Zero-range trimers of two identical ¹⁶⁸Er bosons and one ¹⁷³Yb atom

Two identical ¹⁶⁸Er bosons and one ¹⁷³Yb atom are at rest in the continuum, with orbital angular momentum L = 0. Units are such that ħ²/2m = 1 and 168/173. The ¹⁶⁸Er–¹⁷³Yb pairs alone have zero-range s-wave forces, which act only while the third particle's wave number q is below Λ = 1. The scattering length is a = −20, −200, −3000, ∞, 1000, 200 or 10. Enclose the trimers' energies E = −B.

Bounds and ranges are rounded outwards (lower ends down, upper ends up), with λ rounded up. Percentage excesses come from the printed bounds.

Counting levels. Below the dimer threshold, the number of levels under −B equals the number of eigenvalues above 1 of the Skorniakov–Ter-Martirosian kernel K(q, q′) on 0 < q < Λ (Birman–Schwinger). With k = ħ²/2m, a pair ij and its spectator l have kinetic energy κp² + νq², where κ = kᵢ + kⱼ and ν = kₗ + kᵢkⱼ/κ, and d(q) is the pair's inverse scattering amplitude. Passing a particle k from a pair κ to a pair κ′ contributes w/(π sin φ) times the Legendre function Q₀(z) = artanh(1/z), where sin φ = k/√(κκ′) and w counts the exchanges:
¹⁶⁸Er–¹⁷³Yb has κ = 341/173 and ν ≈ 1.493, so d(q) = √(0.7573q² + 0.5073B) − 1/a;
w = 1 and sin φ ≈ 0.4927 give K ≈ 0.6461 Q₀[((341/173)q² + (341/173)q′² + B)/((336/173)qq′)]/√(d(q) d(q′)).
These decimals are rounded, and everything is calculated from the unrounded κ, ν and sin φ.

Scale invariance. At B = 1/a = 0 and without the cut-off, K multiplies q^(is − 1/2) by 2w sinh(φs)/[s sin 2φ cosh(πs/2)]. At s = 0 and φ ≈ 0.51515 this becomes 2wφ/sin 2φ, which is at most λ = 1.202. It falls to 1 at s₀ ∈ [0.40601, 0.40602], so when every a is infinite there is an Efimov tower, with energy ratios tending to exp(2π/s₀) ≈ 5.3×10⁶. Since Q₀ is positive and falls as B grows, Schur's test rules out levels below −B if d(q) ≥ λq√(ν/κ) for all q < Λ. Take a = 10, where the threshold is at B ≈ 0.01971. The worst q is Λ, so B ≤ κ(λΛ√(ν/κ) + 1/a)² − νΛ² ≤ 1.10.

Sharper tests. A trace of K² or K⁴ below 1 also excludes levels. For two-sided bounds, K is interpolated at n Gauss points on each of about 7 panels (more at shallower depths). Analyticity bounds the error in the Hilbert–Schmidt norm by a δ ∝ 3⁻ⁿ, and no eigenvalue moves by more. For the lowest level:
test | B ≥ | B ≤ | its excess over the best lower bound | time
Schur's test | – | 1.10 | 3809% | <0.01 s
tr K² < 1 | – | 0.0300 | 6.6% | 0.04 s
tr K⁴ < 1 | – | 0.028206 | 0.24% | 0.05 s
n = 7, δ ≈ 0.078 | 0.022 | 0.044 | 56% | 0.09 s
n = 10, δ ≈ 0.0029 | 0.0279 | 0.0284 | 0.93% | 0.05 s
n = 14, δ ≈ 3.6×10⁻⁵ | 0.028136 | 0.028141 | 0.010% | 0.06 s
n = 19, δ ≈ 1.5×10⁻⁷ | 0.02813808 | 0.02813813 | 0.00018% | 0.09 s
At that level K's largest eigenvalues in size are about 1.000, 0.277, 0.068, 0.017 and 0.004; all but the 1 are slack in the traces. As the depth below threshold shrinks, the three highest eigenvalues rise (uncertified; the trace runs over all, unrounded):
depth | first | second | third | tr K²
0.8 | 0.1972 | 0.0102 | 0.00058 | 0.03898
0.08 | 0.5799 | 0.1023 | 0.0174 | 0.3470
0.008 | 1.010 | 0.2812 | 0.0690 | 1.104
0.0008 | 1.403 | 0.4186 | 0.1115 | 2.156
8×10⁻⁵ | 1.629 | 0.4767 | 0.1293 | 2.899
8×10⁻⁷ | 1.752 | 0.5030 | 0.1373 | 3.341

The spectrum, with n = 19 (14 for the last column) and up to five levels. Depths are measured from the threshold.
a | threshold B | depths of the levels | any other is shallower than
−20 | 0 | none found | 1×10⁻¹¹
−200 | 0 | none found | 1×10⁻¹¹
−3000 | 0 | [3.031×10⁻⁶, 3.032×10⁻⁶] | 1×10⁻¹¹
∞ | 0 | [8.141×10⁻⁶, 8.143×10⁻⁶] | 1×10⁻¹¹
1000 | 1.971×10⁻⁶ | [2.937×10⁻⁵, 2.938×10⁻⁵] | 2×10⁻¹⁰
200 | 4.928×10⁻⁵ | [0.0001619, 0.0001620] | 5×10⁻⁹
10 | 0.01971 | [0.008427, 0.008428] | 2×10⁻⁶
At a = −3000 the trimer is Borromean, as no pair binds.